Charge transfer with four strictly correlated electrons on 9 sites of a triangular lattice

A finite lattice model has four electrons, at most one per site. Along two unit vectors at 60°, the sites are A (2,0), B (3,0), C (2,1), D (0,2), E (1,2), F (2,2), G (0,3), H (1,3), J (0,4):

    A B
     C
  D E F
   G H
    J

The gate-screened pair energy 200(1/r − 1/√(r² + 4)) is rounded to w = 111, 40, 29, 15, 11, 8, 7 at squared distances r² = 1, 3, 4, 7, 9, 12, 13. For 0 ≤ x ≤ 0.8 the mean occupations are ρ = A 0.8 − x, B 0.3, C 0.4, D x, E 0.9 − x, F 0.4, G x, H 0.4, J 0.8. A plan is a mixture of configurations (lists of occupied sites) with these means, and V(x) is the least mean repulsion of any plan.

The pair energies are
    B   C  D   E   F   G   H   J
A 111 111 29  40  29  15  15   8
B     111 15  29  40  11  15   7
C         40 111 111  29  40  15
D            111  29 111  40  29
E                111 111 111  40
F                     40 111  29
G                        111 111
H                            111

Lower bounds. For a potential u on the sites, let c be the least of repulsion minus summed u over the 126 configurations. Averaging over a plan gives V(x) ≥ c + Σ u_i ρ_i(x), a line of slope u_D + u_G − u_A − u_E. Each u below is optimal at the stated x, and a configuration that attains c is in brackets.
1. At x = 0, u = (35, 23, 130, 0, 155, 62, 48, 130, 27) has c = 321 − 343 = −22 (ABEH) and Σuρ = 324.8 − 142x, so V ≥ 302.8 − 142x.
2. At x = 0.8, u = (0, 6, 74, 117, 159, 88, 206, 146, 110) has c = 232 − 404 = −172 (AFGJ) and Σuρ = 356.1 + 164x, so V ≥ 184.1 + 164x.
3. Lines 1 and 2 cross at x ≈ 0.39, where u = (4, 0, 80, 47, 151, 69, 125, 115, 36) has c = 321 − 324 = −3 (ACGH) and Σuρ = 273.5 + 17x, so V ≥ 270.5 + 17x.
4. Lines 1 and 3 cross at x ≈ 0.20, where u = (4, 0, 82, 0, 120, 22, 78, 82, 36) has c = 235 − 160 = 75 (ABEJ) and Σuρ = 214.4 − 46x, so V ≥ 289.4 − 46x.
5. Lines 2 and 3 cross at x ≈ 0.59, where u = (4, 0, 104, 103, 200, 119, 182, 141, 86) has c = 153 − 312 = −159 (ADFJ) and Σuρ = 397.6 + 81x, so V ≥ 238.6 + 81x.
6. Lines 1 and 4 cross at x ≈ 0.14, where u = (12, 0, 90, 8, 136, 22, 56, 90, 14) has c = 235 − 162 = 73 (ABEJ) and Σuρ = 224 − 84x, so V ≥ 297 − 84x.
7. Lines 3 and 5 cross at x ≈ 0.50, where u = (4, 0, 80, 47, 151, 70, 126, 116, 37) has c = 321 − 326 = −5 (ACGH) and Σuρ = 275.1 + 18x, so V ≥ 270.1 + 18x.
8. Lines 2 and 5 cross at x ≈ 0.66, where u = (1, 0, 104, 118, 200, 122, 200, 144, 104) has c = 232 − 427 = −195 (AFGJ) and Σuρ = 412 + 117x, so V ≥ 217 + 117x.

Upper bounds. At both ends, and wherever the highest line changes, a plan attains it:
x = 0: 0.4 AEFJ + 0.1 ABEH + 0.1 ACEH + 0.1 ACEJ + 0.1 ACHJ + 0.1 BCEJ + 0.1 BEHJ costs 0.4·257 + 0.1·321 + 0.1·428 + 0.1·325 + 0.1·300 + 0.1·313 + 0.1·313 = 302.8.
Lines 1 and 6, x = 5.8/58 = 0.1: 0.4 AEFJ + 0.2 ACEJ + 0.2 BEHJ + 0.1 ACGH + 0.1 BCDH costs 0.4·257 + 0.2·325 + 0.2·313 + 0.1·321 + 0.1·261 = 288.6.
Lines 6 and 4, x = 7.6/38 = 0.2: 0.4 AEFJ + 0.2 ACGH + 0.1 BCEJ + 0.1 BDEJ + 0.1 BEHJ + 0.1 CDHJ costs 0.4·257 + 0.2·321 + 0.1·313 + 0.1·231 + 0.1·313 + 0.1·275 = 280.2.
Lines 4 and 3, x = 18.9/63 = 0.3: 0.4 AEFJ + 0.2 CDHJ + 0.1 ACGH + 0.1 BCGH + 0.1 BDEJ + 0.1 BEGJ costs 0.4·257 + 0.2·275 + 0.1·321 + 0.1·317 + 0.1·231 + 0.1·309 = 275.6.
Lines 3 and 7, x = 0.4: 0.3 CDHJ + 0.2 AEFJ + 0.2 BEGJ + 0.1 ACGH + 0.1 AEFG + 0.1 BDFJ costs 0.3·275 + 0.2·257 + 0.2·309 + 0.1·321 + 0.1·346 + 0.1·149 = 277.3.
Lines 7 and 5, x = 31.5/63 = 0.5: 0.4 CDHJ + 0.2 AEFG + 0.2 BEGJ + 0.1 AFGJ + 0.1 BDFJ costs 0.4·275 + 0.2·346 + 0.2·309 + 0.1·232 + 0.1·149 = 279.1.
Lines 5 and 8, x = 21.6/36 = 0.6: 0.2 AFGJ + 0.2 BEGJ + 0.2 CDGH + 0.2 CDHJ + 0.1 BDFJ + 0.1 DEFJ costs 0.2·232 + 0.2·309 + 0.2·371 + 0.2·275 + 0.1·149 + 0.1·349 = 287.2.
Lines 8 and 2, x = 32.9/47 = 0.7: 0.2 BEGJ + 0.2 CDGH + 0.2 CDHJ + 0.2 DFGJ + 0.1 AFGJ + 0.1 BDFJ costs 0.2·309 + 0.2·371 + 0.2·275 + 0.2·349 + 0.1·232 + 0.1·149 = 298.9.
x = 0.8: 0.3 DFGJ + 0.2 CDHJ + 0.1 BDGH + 0.1 BEGJ + 0.1 BFGJ + 0.1 CDGH + 0.1 CDGJ costs 0.3·349 + 0.2·275 + 0.1·303 + 0.1·309 + 0.1·238 + 0.1·371 + 0.1·335 = 315.3.
Mixing neighbouring plans attains it in between, so V is exact throughout. Its greatest sag below its end-to-end chord is 31.89, and relative to that the largest gap was 92% with 2 lines, 19% with 3, 18% with 4, 7.2% with 5 and 6.4% with 6 or 7.

At a kink two potentials are optimal, so their difference stops a combination of counts n from fluctuating:
x | slope | in every optimal plan
0.1 | −142 → −84 | 48n(DG) + 27n(J) + 21n(E) + 17n(AB) = 65, and also n(AB) = 1
0.2 | −84 → −46 | 15n(GJ) + 4n(BF) − 4n(E) = 15, and also n(GJ) = 1
0.3 | −46 → 17 | 47n(DFG) + 33n(H) + 31n(E) − 2n(C) = 78, and also n(CE) = 1
0.4 | 17 → 18 | n(FGHJ) = 2
0.5 | 18 → 81 | 7n(DG) − 24n(H) − 25n(C) − 49n(AB) = −42, and also n(DG) = 1
0.6 | 81 → 117 | 6n(GJ) + 5n(D) + n(FH) − n(A) = 12, and also n(DGJ) = 2
0.7 | 117 → 164 | 47n(E) + 40n(F) + 36n(C) + 7n(AD) + 4n(H) = 47, and also n(ADE) = 1
For any bias b between −46 and 17, V(x) − bx is least at x = 0.3.